An image state outside a dielectric in a pressing field

The image charge is 0.5, so v = 0.125/z. In atomic units H = −½ d²/dz² + V on the continuum z > 0, with a hard wall at 0 and V = −v + 0.0005z. Enclose E, the second level.

Bounds are rounded outwards (lower ones down, upper ones up), and coefficients so as to lower each tangent and raise the parabola; even an exact value may get a small safety margin. Gaps and percentages come from the printed numbers.

Since V ≥ −0.125/z, the Coulomb level with one node, n = 2, gives E ≥ −0.125²/(2·2²) = −1/512. V is convex in 1/z, so it lies above its tangent at z = 16, 0.01599 − 0.2531/z. Hence E ≥ 0.01599 − 0.2531²/(2·2²) ≥ 0.00798. V is concave in z², so it lies below the parabola −0.000711 + 0.00001318z² that touches at z = 26. Its frequency is ω = √0.00002636, so E ≤ −0.000711 + 3.5ω ≤ 0.017259.

Some values, each from the unrounded v:
z | V | tangent | parabola
0.7 | −0.178 | −0.346 | −7.05e-4
2 | −0.0615 | −0.111 | −6.58e-4
6 | −0.0178 | −0.0262 | −2.37e-4
10 | −0.00750 | −0.00932 | 6.07e-4
20 | 0.00375 | 0.00334 | 0.00456
30 | 0.0108 | 0.00755 | 0.0112
60 | 0.0279 | 0.0118 | 0.0467
100 | 0.0488 | 0.0135 | 0.131

Temple's E ≥ ⟨H⟩ − variance/(ρ − ⟨H⟩) needs a floor ρ under all but two levels. The tangent at z = 23, with n = 3, gives 0.02299 − 0.3896²/(2·3²) ≥ 0.01455. Counting nodes in a staircase below V gives ρ = 0.02096.

Lehmann's and Ritz's bounds from z (1 + (α − 0.125)z)exp(−αz), with a geometric sequence of α chosen afresh in each row. The moments (uncertified) are Ritz's, and the variance is that of the mixture with the highest Temple bound. Gaps are relative to the last ⟨v⟩.
functions | first α | ratio | ⟨z⟩ | ⟨v⟩ | variance | lower | upper | gap/⟨v⟩ | seconds, given the α
2 | 0.12 | 1.3 | 25.6 | 0.00821 | 6.1e-6 | 0.01196 | 0.01271 | 0.082 | 0.02
3 | 0.17 | 1.2 | 22.5 | 0.00912 | 1.6e-6 | 0.01210 | 0.01227 | 0.019 | 0.02
4 | 0.1 | 1.3 | 23.0 | 0.00907 | 2.2e-6 | 0.01219 | 0.01230 | 0.012 | 0.02
6 | 0.1 | 1.2 | 22.4 | 0.00910 | 4.2e-7 | 0.0122214 | 0.0122273 | 6.5e-4 | 0.03
9 | 0.1 | 1.2 | 22.4 | 0.00912 | 1.2e-9 | 0.01222433 | 0.01222446 | 1.4e-5 | 0.05
13 | 0.09 | 1.2 | 22.4 | 0.00911 | 6.5e-11 | 0.0122244344 | 0.0122244412 | 7.5e-7 | 0.06

So 0.0122244344 ≤ E ≤ 0.0122244412. Half of the variance comes from z < 40 with two functions, and from z < 35 with 13. Relative to ⟨v⟩, the earlier lower bounds fall short of the best upper one by 156% (Coulomb) and 47% (tangent).

Some low levels:
level | tangent | parabola | lower | upper
1 | −0.00419 | 0.0034 | −0.0026472 | −0.0026471
2 | 0.00798 | 0.017259 | 0.0122244 | 0.0122245
3 | 0.01455 | 0.02618 | 0.0212595 | 0.0212599
4 | 0.01968 | 0.03359 | 0.0285798 | 0.0285855